Raising a lower bound one operator at a time: 4 electrons in 4 orbitals of the cation O[CH+]Cl with its H4–O–C–Cl dihedral at 180°

The cation CH₂ClO⁺ (SMILES O[CH+]Cl), turned about its O–C bond so that the dihedral H4–O–C–Cl is 180° (from 0°). Bond lengths in Å: O–C 1.25; C–H5 1.10. We keep 4 electrons in 4 localized RHF/def2-SVP orbitals, and freeze the other 28. Filled in the mean field: 1 = σ(C–H5), 2 = p(Cl). Empty: 3 = π*(O–C), 4 = σ*(C–H5).

Let a_p and b_p remove an up and a down electron from orbital p, and E_pq = a_p†a_q + b_p†b_q. Then H = Σ h_pq E_pq + ½ Σ (pq|rs) (E_pq E_rs − δ_qr E_ps) is defined by these rounded integrals, with h_pq = h_qp and (pq|rs) = (qp|rs) = (rs|pq). Any others are set to zero. That can drop small repulsion integrals, apart from their mean field, which we add to h. With that and the rounding, this H is only a model of the active space. Energies are in millihartree.
h11 = −2320, h22 = −1796, h33 = −1645, h44 = −1372, h14 = −105, h23 = 73
(11|11) = 732, (11|22) = 270, (11|33) = 471, (11|44) = 646, (22|22) = 500, (22|33) = 327, (22|44) = 261, (33|33) = 533, (33|44) = 441, (44|44) = 634
(12|12) = 4, (13|13) = 40, (14|14) = 152, (23|23) = 52, (24|24) = 2, (34|34) = 24
(11|14) = 26, (11|23) = −72, (22|14) = 41, (22|23) = 61, (33|14) = 108, (33|23) = −72, (44|14) = −12, (44|23) = −65
(12|13) = −11, (12|24) = 2, (12|34) = −8, (13|24) = −7, (13|34) = 27, (14|23) = −23, (24|34) = −6

E₀ is the lowest energy of this finite-basis H for 4 electrons with total spin 0. ⟨H⟩ is linear in the moments γ_pq = ⟨E_pq⟩ and Γ(pq|rs) = ⟨E_pq E_rs⟩ − δ_qr γ_ps, the spin-free one- and two-electron reduced density matrices (RDMs). As H is real, we can take the state to be real, with γ_pq = γ_qp and Γ(pq|rs) = Γ(rs|pq) = Γ(qp|sr). Minimizing ⟨H⟩ over all values of the moments that meet a chosen set of necessary conditions is a semidefinite program, and gives a lower bound (the variational 2-RDM method, or bootstrap).

Our operators are the excitations E_pq, the triplet excitations M_pq = √6 b_p†a_q, the singlet pairs S_pq = b_q a_p + b_p a_q, the triplet pairs T_pq = √6 a_q a_p, the hole pairs S† and T†, and c_p = √2 a_p and c†. The square roots only clear fractions. Averaging a state over all directions of its spin leaves γ and Γ unchanged, so we always do so, for trial states too. Then γ and Γ determine the averages of our operators' products. Normal ordering gives
⟨E_pq†E_rs⟩ = δ_pr γ_qs + Γ(qp|rs)
⟨M_pq†M_rs⟩ = 3δ_pr γ_qs − Γ(qp|rs) − 2Γ(qs|rp)
⟨S_pq†S_rs⟩ = Γ(pr|qs) + Γ(ps|qr)
For holes, add 2δ_pq w_rs + 2δ_rs w_pq − δ_ps w_rq − δ_rq w_ps to each Γ(pq|rs), where w = δ − γ.

The N-representability conditions that we impose are:
- Sum rules, two for the number of electrons and one for the total spin: Σ γ_pp = 4, Σ_r Γ(pq|rr) = 3γ_pq and Σ_r Γ(pr|rq) = 0.
- Box bounds: 0 ≤ γ_pp ≤ 2, 0 ≤ Γ(pp|qq) ≤ 4, and any other γ is within ±1 and Γ within ±2.
- ⟨A†A⟩ ≥ 0 for each single operator A above.
- The square O†O has ⟨O†O⟩ ≥ 0 for every real combination O of the operators in a chosen basis, so that their moment matrix ⟨A†B⟩ is positive semidefinite. It has a block for each type of operator, and the constant 1 counts as type E. Complete blocks give the P (S, T), Q (S†, T†) and G (E, M) conditions.

This H is small enough to diagonalize, so we do that first. To make a trial state, we take the main kets of the exact lowest state, and optimize and round their amplitudes. This trial state, which we don't normalize, gives an upper bound. In its kets, pq creates the singlet pair a_p†b_q† + a_q†b_p†, and pp creates a_p†b_p†.
ψ = 200|11 22⟩ − 17|22 44⟩ − 11|11 33⟩ − 6|22 33⟩ − 5|11 23⟩ + 4|14 23⟩ + 2|13 24⟩ + |14 33⟩ + |33 44⟩
Its energy is U ≈ −5946.077, and its correlation energy, counted from its first ket, is 18.1. The orbitals hold 1.98, 1.99, 0.01 and 0.02 electrons. By the gap we mean U minus the lower bound, and by a gain or loss a rise or fall of the lower bound. We also solve with complete blocks beforehand, and use that bound and E₀ to judge our progress and decide when to stop.

We start with the operators that come nearest to annihilating ψ, those whose ⟨A†A⟩ in ψ is under 0.5 times its average over all states with this number and spin:
Block E: all but the constant, E11, E22, E31, E32, E41 and E42
Block M: all but M31, M32, M41 and M42
Block S: all but S11, S12 and S22
Block S†: all but S33†, S34† and S44†
Block T: all but T12
Block T†: all but T34†
Block c: c3, c4
Block c†: c1†, c2†
The bound is then −6544.

At each step we look for single operators or small groups that would rule out the current minimizer, and shortlist them, mainly by cheap estimates that use ψ. We try each candidate by solving again, and keep the one that raises the bound most per operator. Those that we show or work through are picked afterwards: the winner, and a sample that favours large gains and violations. Choices are made before rounding, and ties or very near ties are broken arbitrarily. Gains, losses and computed bounds follow from the rounded gaps, so a very small gain or loss shows as zero. Moments, matrix entries, weights and other diagnostics are each rounded from unrounded values, so they can disagree in the last digits, or show as zero when small. Numbers are computed in floating point unless they are called proved. Proved bounds are rounded outwards, and the windows between them come from the printed numbers, as do percentages. By the minimizer we mean the optimal moments, taken near their analytic centre if they aren't unique.

The dual solution is a certificate: it writes ⟨H⟩ as the bound plus nonnegative terms, such as weighted squares. A term's slack is its value in ψ, so the slacks add up to the gap and show where the bound, or ψ, falls short. In a tight certificate, an operator's square can therefore have a large weight only if the operator nearly annihilates ψ. A certificate's split into squares isn't unique, so squares that we quote in different places can come from different splits. In tables, O combines the new operators, and perhaps some already in the basis, so that its square has a negative average at the minimizer.

Step 1. The gap is 598. We try 23 candidates, and show 6.
Terms with most slack, taking at most one from each block: 152(2 + Γ(14|14)) has 278; 52(2 + Γ(23|23)) has 98.
The off-diagonal moments that lower the minimizer's energy most, relative to ψ, are Γ(14|14) = −2 (−0.17 in ψ; coefficient 152 in ⟨H⟩, counting every term with this moment), Γ(14|22) = −2 (0.00 in ψ; coefficient 82 in ⟨H⟩), γ23 = −1 (−0.05 in ψ; coefficient 146 in ⟨H⟩) and Γ(22|23) = −1 (−0.05 in ψ; coefficient 122 in ⟨H⟩).
add | O | ⟨O†O⟩ | in ψ | gain
E41 | E14 + 0.6 E41 | −1.7 | 0.53 | 370
M31 | M13 − M24 − M31 | −18 | 5.4 | 181
M32 | M14 − M23 + M32 | −18 | 5.3 | 145
M41 | M14 − M23 − M41 | −18 | 4.9 | 333
S12 | S34 − 0.8 S12 | −5.1 | 1.2 | 60
S33† | S11† + 0.6 S33† | −3.4 | 1.3 | 182
We keep E41, which moves an electron from σ(C–H5) to σ*(C–H5). To see why E14 and E41 go together, note that E14|22 44⟩ = E41|11 22⟩. These kets have amplitudes −17 and 200 in ψ, so they cancel in E14 + 0.085 E41. Its square averages to 0.0019 in ψ, against 0.016 for E14 alone. The new certificate has E41 in the square of E14 − 0.3 E23 + 0.18 E41 + 0.12 E33 + …, with weight 414, and its cross terms with E41 supply all of the coefficient 152 of Γ(14|14) in ⟨H⟩.

Step 2. The gap is 227.8. We try 21 candidates, and show 7.
Slack in each block or other part of the certificate, leaving out any that rounds to zero: box bounds 210, E 10, M 3, S 2, S† 3.
Terms with most slack: 52(2 + Γ(23|23)) has 98; 40(2 + Γ(13|13)) has 78; 14(2 − Γ(13|24)) has 28.
Off the diagonal, the energy is lowered most by γ23 = −1 (−0.05 in ψ; coefficient 146 in ⟨H⟩), Γ(22|23) = −1.00 (−0.05 in ψ; coefficient 122 in ⟨H⟩) and Γ(23|23) = −2 (−0.11 in ψ; coefficient 52 in ⟨H⟩).
The minimizer has Γ(22|23) = −1.00 (−0.05 in ψ; coefficient 122 in ⟨H⟩), γ23 = −1 (−0.05 in ψ; coefficient 146 in ⟨H⟩), γ22 = 1.99, γ33 = 0.01, Γ(22|22) = 1.97 and Γ(23|32) = 0.01. For O = E23 + 0.4 E22,
⟨O†O⟩ = [γ33 + Γ(23|32)] + 0.16[γ22 + Γ(22|22)] + 0.8[γ23 + Γ(22|23)] = 0.02 + 0.63 − 1.60 = −0.95, against 0.57 in ψ.
Adding E22 would constrain γ23, whose box-bound term has slack 2. It gains 2.0.
Other candidates:
add | O | ⟨O†O⟩ | in ψ | gain
E31 | E13 + 0.6 E31 | −1.7 | 0.64 | 105.2
M31 | M13 − 0.6 M31 | −5.1 | 1.9 | 108.3
M32 | M23 − 0.6 M32 | −5.1 | 1.8 | 126.0
M42 | M24 − 0.6 M42 | −5.1 | 2.1 | 35.1
S11 | S33 + 0.6 S11 | −3.4 | 1.3 | 85.2
S33† | S11† + 0.6 S33† | −3.4 | 1.3 | 176.5
We keep S33†, which puts a singlet pair into π*(O–C). The new certificate has S33† in the square of S22† + 0.77 S11† + 0.18 S14† + 0.14 S33† + …, with weight 92, and its cross terms with S33† supply all of the coefficient 52 of Γ(23|23) in ⟨H⟩.

Step 3. The gap is 51.3. We try 17 candidates, and show 8.
Terms with most slack: 14(2 − Γ(13|24)) has 28; the square of E14 − 0.37 E23 + 0.21 E41 + 0.16 E33 + … with weight 342 has 10.
Off the diagonal, the energy is lowered most by Γ(13|24) = 2 (0.00 in ψ; coefficient −14 in ⟨H⟩), Γ(14|14) = −0.31 (−0.17 in ψ; coefficient 152 in ⟨H⟩), γ23 = −0.14 (−0.05 in ψ; coefficient 146 in ⟨H⟩) and Γ(22|23) = −0.15 (−0.05 in ψ; coefficient 122 in ⟨H⟩).
The minimizer has Γ(13|24) = 2 (0.00 in ψ; coefficient −14 in ⟨H⟩), γ11 = 1.97, γ44 = 0.03, Γ(11|33) = 0.05, Γ(13|31) = −0.03, Γ(14|23) = 0.28, Γ(22|44) = 0.05 and Γ(24|42) = −0.02. For O = M24 + 0.4 M31,
⟨O†O⟩ = [3γ44 − 2Γ(22|44) − Γ(24|42)] + 0.16[3γ11 − 2Γ(11|33) − Γ(13|31)] − 0.8[Γ(13|24) + 2Γ(14|23)] = 0.01 + 0.93 − 2.05 = −1.11, against 0.86 in ψ.
Adding M31 would constrain Γ(13|24), whose box-bound term has slack 28. It gains 29.9.
Other candidates:
add | O | ⟨O†O⟩ | in ψ | gain
E42 | E13 − 0.6 E42 | −1.7 | 0.71 | 31.5
M32 | M14 + 0.5 M32 | −2.8 | 1.5 | 29.4
M41 | M23 + 0.5 M41 | −2.8 | 1.4 | 34.5
M42 | M24 − 0.6 M42 | −5.1 | 2.1 | 32.9
S22 | S44 + 0.6 S22 | −3.4 | 1.5 | 4.2
S34† | S12† − 0.7 S34† | −2.2 | 0.89 | 30.9
S44† | S22† + 0.6 S44† | −3.4 | 1.4 | 13.8
We keep M41, which moves an electron from σ(C–H5) to σ*(C–H5) and flips its spin. Note that M14|22 44⟩ = −M41|11 22⟩. These kets have amplitudes −17 and 200 in ψ, so they cancel in M14 − 0.085 M41. Its square averages to 0.00065 in ψ, against 0.044 for M14 alone. The new certificate has M41 in the square of M14 − 0.22 M23 − 0.17 M33 − 0.13 M41 + …, with weight 127, and its cross terms with M41 supply all of the coefficient −14 of Γ(13|24) in ⟨H⟩.

If a square averages to −v at the minimizer, forcing it up to zero should raise the bound by about kv²/2, where k is its stiffness. A new operator often gains more than that, since it allows other squares too. One extra solve gives the stiffness of every square: 1/k = gᵀ(∇²Φ)⁻¹g, where g is the gradient of that average with respect to the independent moments, and Φ = −μ Σ log det is the interior-point solver's barrier, summed over the blocks and scalar inequalities, at the central path's point with μ = gap/200. These estimates can be a poor guide, so we leave them out at steps where box bounds account for much of the gap, and out of a step's table, or its set of worked examples, if that has an estimate far above the gap.

Step 4. The gap is 16.78. We try 16 candidates, and show 4.
Terms with most slack: the square of E14 − 0.72 E23 + 0.26 E33 + 0.21 E41 + … with weight 134 has 4.1; 2.0(2 + Γ(24|24)) has 4.0; the square of S11† + 0.93 S22† + 0.46 S14† − 0.22 S23† + … with weight 66 has 3.3.
Off the diagonal, the energy is lowered most by Γ(14|23) = 0.26 (0.06 in ψ; coefficient −46 in ⟨H⟩), Γ(14|14) = −0.22 (−0.17 in ψ; coefficient 152 in ⟨H⟩), Γ(24|24) = −2 (0.00 in ψ; coefficient 2 in ⟨H⟩) and Γ(13|13) = −0.16 (−0.06 in ψ; coefficient 40 in ⟨H⟩).
The minimizer has Γ(24|24) = −2 (0.00 in ψ; coefficient 2 in ⟨H⟩), γ22 = 1.97, γ44 = 0.02 and Γ(24|42) = −0.02. For O = E24 + 0.6 E42,
⟨O†O⟩ = [γ44 + Γ(24|42)] + 0.36[γ22 + Γ(24|42)] + 1.2Γ(24|24) = 0.00 + 0.70 − 2.40 = −1.70, against 0.71 in ψ.
Adding E42 would give the enlarged matrix the lowest eigenvalue −1.3, whose eigenvector's square has stiffness 60, which suggests a gain of 51, except that a gain can't exceed the gap. It gains 4.11.
Other candidates:
add | lowest eigenvector of the enlarged matrix | eigenvalue −v | eigenvector's square in ψ | k | kv²/2 | gain
M42 | 0.8 M24 − 0.5 M42 − 0.09 M13 + … | −3.8 | 1.7 | 6.7 | 48 | 6.22
S22 | 0.8 S44 + 0.5 S22 + 0.07 S33 + … | −2.5 | 1.1 | 15 | 47 | 4.38
S44† | 0.8 S22† + 0.5 S44† + 0.09 S11† + 0.05 S33† + … | −2.5 | 1.1 | 15 | 47 | 8.08
We keep S44†, which puts a singlet pair into σ*(C–H5). Note that S11†|22 44⟩ = S44†|11 22⟩. These kets have amplitudes −17 and 200 in ψ, so they cancel in S11† + 0.085 S44†. Its square averages to 0.0036 in ψ, against 0.032 for S11† alone. The new certificate has S44† in the square of S11† − 0.23 S23† + 0.09 S44† − 0.07 S14† + …, with weight 206, and its cross terms with S44† supply 75 of the coefficient 152 of Γ(14|14) in ⟨H⟩.

Step 5. The gap is 8.70. We try 15 candidates.
Slack by part: E 4.5, M 2.5, S 0.6, S† 1.1.
Terms with most slack: the square of E23 − 0.75 E14 − 0.35 E33 + 0.22 E44 + … with weight 96 has 3.7; the square of M34 − 0.28 M43 − 0.27 M21 + 0.26 M24 + … with weight 30 has 1.6.
As a check, we then solve for each operator not yet in block E, with these gains: the constant → 0.37; E11 → 0.38; E22 → 0.35; E31 → 0.29; E32 → 4.81; E42 → 0.07.
And for each not yet in block M: M31 → 2.92; M32 → 0.94; M42 → 1.93.
And for each not yet in block S: S11 → 1.90; S12 → 0.48; S22 → 0.53.
And for each not yet in block S†: S34† → 2.02.
The same check in blocks T and T† gives only gains that round to zero.
The best of these is also the best of our candidates. We keep E32, which moves an electron from p(Cl) to π*(O–C). The new certificate has E32 in the square of E14 − 0.26 E23 − 0.14 E44 − 0.06 E32 + …, with weight 232, and its cross terms with E32 supply −27 of the coefficient −46 of Γ(14|23) in ⟨H⟩.

Step 6. The gap is 3.89. We try 12 candidates, and show 6.
Slack by part: E 0.70, M 2.38, S 0.16, S† 0.60, T 0.03, T† 0.02.
Terms with most slack: the square of M43 − 0.66 M34 − 0.25 M13 − 0.16 M12 + … with weight 23 has 1.4; the square of S22† + 0.39 S11† + 0.1 S14† + 0.09 S33† + … with weight 128 has 0.5; the square of E14 − 0.26 E23 − 0.14 E44 + 0.1 E41 + … with weight 232 has 0.35.
Off the diagonal, the energy is lowered most by Γ(23|23) = −0.16 (−0.11 in ψ; coefficient 52 in ⟨H⟩), Γ(13|24) = 0.15 (0.00 in ψ; coefficient −14 in ⟨H⟩) and Γ(11|23) = −0.086 (−0.093 in ψ; coefficient −144 in ⟨H⟩).
The minimizer has Γ(13|24) = 0.15 (0.00 in ψ; coefficient −14 in ⟨H⟩) and Γ(11|22) = 3.934 (3.950 in ψ). For A = S12† and B = S34†,
⟨A†A⟩ = 2 − γ11 − γ22 + Γ(11|22) + Γ(12|21) = 0.003
⟨A†B⟩ = Γ(13|24) + Γ(14|23) = 0.23, ⟨B†B⟩ = 2 − γ33 − γ44 + Γ(33|44) + Γ(34|43) = 1.99
So O = A − 0.1B has ⟨O†O⟩ = −0.023, against 0.010 in ψ.
Adding S34† would give eigenvalue −0.024 and stiffness 3700, so we expect 1.1. It gains 1.22.
Other candidates:
add | eigenvector | −v | in ψ | k | kv²/2 | gain
E11, E22 | 0.6 E44 − 0.6 E33 − 0.4 E22 + 0.4 E11 + … | −0.017 | 0.0049 | 7500 | 1.1 | 1.27
E31 | 0.8 E24 − 0.4 E13 + 0.3 E21 − 0.08 E31 + … | −0.013 | 0.0082 | 6800 | 0.57 | 1.02
M32 | 0.7 M14 − 0.7 M23 + 0.1 M33 + 0.1 M32 + … | −0.055 | 0.025 | 840 | 1.3 | 1.11
S11 | 0.9 S44 + 0.4 S33 + 0.09 S11 − 0.03 S23 | −0.034 | 0.0019 | 5900 | 3.4 | 1.84
S22 | 0.9 S33 + 0.3 S23 + 0.1 S14 + 0.08 S22 + … | −0.021 | 0.0060 | 3800 | 0.84 | 1.10
We keep S11, which takes a singlet pair from σ(C–H5). Note that S44|22 44⟩ = S11|11 22⟩. These kets have amplitudes −17 and 200 in ψ, so they cancel in S44 + 0.085 S11. Its square averages to 0.00004 in ψ, against 0.029 for S44 alone. The new certificate has S11 in the square of S44 − 0.39 S23 + 0.32 S33 + 0.09 S11 + …, with weight 73, and its cross terms with S11 supply 28 of the coefficient 152 of Γ(14|14) in ⟨H⟩.

Step 7. The gap is 2.047. We try 11 candidates, and show 7.
Terms with most slack: the square of M22 + 0.81 M14 − 0.67 M23 + 0.52 M33 + … with weight 50 has 0.5; the square of E21 + 0.98 E24 + 0.9 E13 − 0.66 E34 + … with weight 69 has 0.28.
The minimizer has Γ(13|24) = 0.07 (0.00 in ψ; coefficient −14 in ⟨H⟩). For A = M23, B = M14, C = M32 and D = M41,
⟨A†A⟩ = 3γ33 − 2Γ(22|33) − Γ(23|32) = 0.032
⟨A†B⟩ = −2Γ(12|34) − Γ(14|32) = −0.008, ⟨B†B⟩ = 3γ44 − 2Γ(11|44) − Γ(14|41) = 0.050
⟨A†C⟩ = −3Γ(23|23) = 0.40, ⟨B†C⟩ = −2Γ(13|24) − Γ(14|23) = −0.23, ⟨C†C⟩ = 3γ22 − 2Γ(22|33) − Γ(23|32) = 5.96
⟨A†D⟩ = −2Γ(13|24) − Γ(14|23) = −0.23, ⟨B†D⟩ = −3Γ(14|14) = 0.50, ⟨C†D⟩ = −2Γ(12|34) − Γ(14|32) = −0.01, ⟨D†D⟩ = 3γ11 − 2Γ(11|44) − Γ(14|41) = 5.95
So O = A − 0.9B − 0.1C + 0.1D has ⟨O†O⟩ = −0.051, against 0.0093 in ψ.
Adding M32 would give eigenvalue −0.030 and stiffness 1300, so we expect 0.59. It gains 0.793.
Other candidates:
add | eigenvector | −v | in ψ | k | kv²/2 | gain
1 | E23 + 0.1 E14 + 0.1 E33 + 0.04 + … | −0.0017 | 0.0012 | 30000 | 0.043 | 0.079
E31 | 0.7 E13 − 0.6 E24 − 0.3 E21 + 0.05 E31 + … | −0.0057 | 0.0017 | 16000 | 0.26 | 0.386
M31 | 0.7 M24 − 0.6 M13 + 0.2 M43 + 0.05 M31 + … | −0.015 | 0.0035 | 1900 | 0.21 | 0.227
M42 | 0.9 M13 + 0.3 M24 − 0.2 M43 + 0.04 M42 + … | −0.0057 | 0.0066 | 2800 | 0.045 | 0.041
S22 | 0.8 S33 + 0.5 S23 + 0.3 S14 + 0.06 S22 + … | −0.0076 | 0.0023 | 10000 | 0.29 | 0.360
S34† | S12† − 0.1 S13† − 0.08 S34† + 0.06 S24† | −0.0094 | 0.0048 | 5400 | 0.24 | 0.283
We keep M32, which moves an electron from p(Cl) to π*(O–C) and flips its spin. Note that M23|11 33⟩ = −M32|11 22⟩. These kets have amplitudes −11 and 200 in ψ, so they cancel in M23 − 0.055 M32. Its square averages to 0.00089 in ψ, against 0.019 for M23 alone. The new certificate has M32 in the square of M23 − 0.48 M33 − 0.26 M22 − 0.07 M32 + …, with weight 71, and its cross terms with M32 supply 30 of the coefficient 52 of Γ(23|23) in ⟨H⟩.

Step 8. The gap is 1.254. We try 9 candidates, and show 8.
(a) The minimizer has Γ(23|23) = −0.126 (−0.109 in ψ; coefficient 52 in ⟨H⟩), Γ(11|11) = 1.98, Γ(12|12) = 0.00, Γ(13|13) = −0.068, Γ(22|22) = 1.99 and Γ(33|33) = 0.0077. For O = S33 + 0.06 S22 + 0.03 S11,
⟨O†O⟩ = 2Γ(33|33) + 0.0072Γ(22|22) + 0.0018Γ(11|11) + 0.24Γ(23|23) + 0.12Γ(13|13) + 0.0072Γ(12|12) = 0.0154 + 0.0143 + 0.0036 − 0.0302 − 0.0082 + 0.0000 = −0.0051, against 0.00035 in ψ.
Adding S22 would give eigenvalue −0.0060 and stiffness 13000, so we expect 0.23. It gains 0.303.
(b) The minimizer has Γ(12|43) = −0.0001 (0.0018 in ψ; coefficient −16 in ⟨H⟩) and Γ(13|13) = −0.068 (−0.059 in ψ; coefficient 40 in ⟨H⟩). For A = M13, B = M24 and C = M31,
⟨A†A⟩ = 3γ33 − 2Γ(11|33) − Γ(13|31) = 0.005
⟨A†B⟩ = −2Γ(12|43) − Γ(13|42) = 0.0002, ⟨B†B⟩ = 3γ44 − 2Γ(22|44) − Γ(24|42) = 0.003
⟨A†C⟩ = −3Γ(13|13) = 0.20, ⟨B†C⟩ = −Γ(13|24) − 2Γ(14|23) = −0.13, ⟨C†C⟩ = 3γ11 − 2Γ(11|33) − Γ(13|31) = 5.92
So O = A − 0.8B − 0.05C has ⟨O†O⟩ = −0.0090, against 0.0030 in ψ.
Adding M31 would give eigenvalue −0.0075 and stiffness 5400, so we expect 0.15. It gains 0.170.
Gains from other candidates: the constant → 0.142; E11 → 0.137; E22 → 0.146; E31 → 0.055; E42 → 0.049; S34† → 0.013.
We keep S22, which takes a singlet pair from p(Cl).

With 8 operators added, the bound is −5947.028 and the gap is 0.951. We stop here, because little is left to gain in this way.

To judge what completing one block would gain, we can add up kv²/2 over the negative eigenvectors that it would have at the last minimizer:
block | lowest eigenvalue | Σ kv²/2 | gain
E | −0.0019 | 0.17 | 0.207
M | −0.0041 | 0.058 | 0.069
S | −0.0010 | 0.022 | 0.026
S† | −0.00091 | 0.018 | 0.021
T | 0 | 0 | 0.000
T† | 0 | 0 | 0.000
Completing every block, which gives all of P, Q and G, would leave a gap of 0.724. Adding the T1 and T2 conditions as well, ⟨O†O + OO†⟩ ≥ 0 for every cubic O, would leave 0.090.

Every eigenstate is also stationary, with ⟨[H, E_pq]⟩ = 0, which is linear in the same moments.
This is what the most violated of these conditions would have gained at step 1, where the gap was 598 and our choice gained 370:
condition | value at the minimizer | gain
⟨[H, E14]⟩ = 0 | 1021 | 2
⟨[H, E23]⟩ = 0 | −71 | 2
Imposing them for all p and q gains 3 at that step, 0.028 with the final basis, and 0.000 with complete blocks.

A cheaper search takes the candidate with the highest score per operator at each step, without trying the others. Let −v be the lowest eigenvalue that the candidate's block would have at the minimizer, and s the average in ψ of that eigenvector's square. To offset the factors √6, we divide the violations in blocks M, T and T† by 3 before comparing them. From the same start, each score picks up to 8 operators, and stops sooner if it finds no candidate that fits. These are its picks, and the gap after each:
By the violation v: S11 → 228.9; S22 → 124.1; S12 → 68.9; E41 → 9.66; S33† → 6.97; E32 → 3.60; S44† → 1.750; M41 → 1.296.
By the relative violation v/(v + s): S12 → 538; S11 → 171.7; E32 → 19.71; S22 → 10.59; S44† → 7.95; S33† → 6.75; E41 → 1.750; M41 → 1.296.
By their product v²/(v + s): S11 → 228.9; S22 → 124.1; S12 → 68.9; E41 → 9.66; S33† → 6.97; E32 → 3.60; S44† → 1.750; M41 → 1.296.
The search above left 0.951 after 8 operators.

The sum-of-squares certificate for the conditions that we chose, rounded to rational numbers and verified in exact arithmetic, proves E₀ ≥ −5947.028. These are some of its main squares:
weight | operator | slack
396 | E14 + 0.12 E33 − 0.11 E23 + 0.09 E41 + … | 0.11
148 | S11† − 0.18 S23† + 0.09 S44† + 0.08 S22† + … | 0.04
114 | M33 + 0.49 M22 + 0.38 M44 − 0.1 M14 + … | 0.16
100 | S33 + 0.29 S14 + 0.19 S44 + 0.06 S22 + … | 0.04
41 | S44 − 0.46 S14 − 0.28 S23 + 0.08 S11 + … | 0.08
22 | M14 − 0.99 M23 − 0.1 M41 + 0.07 M32 + … | 0.02
Since E14 takes an electron from the nearly empty σ*(C–H5), it nearly annihilates ψ, and its square averages to only 0.016 there.

With the trial state, we have proved −5947.028 ≤ E₀ ≤ −5946.076, a window of 0.952, or 5.3% of ψ's correlation energy. Our earlier diagonalization gave E₀ ≈ −5946.167, so the lower bound is off by 0.861 and the upper by 0.091.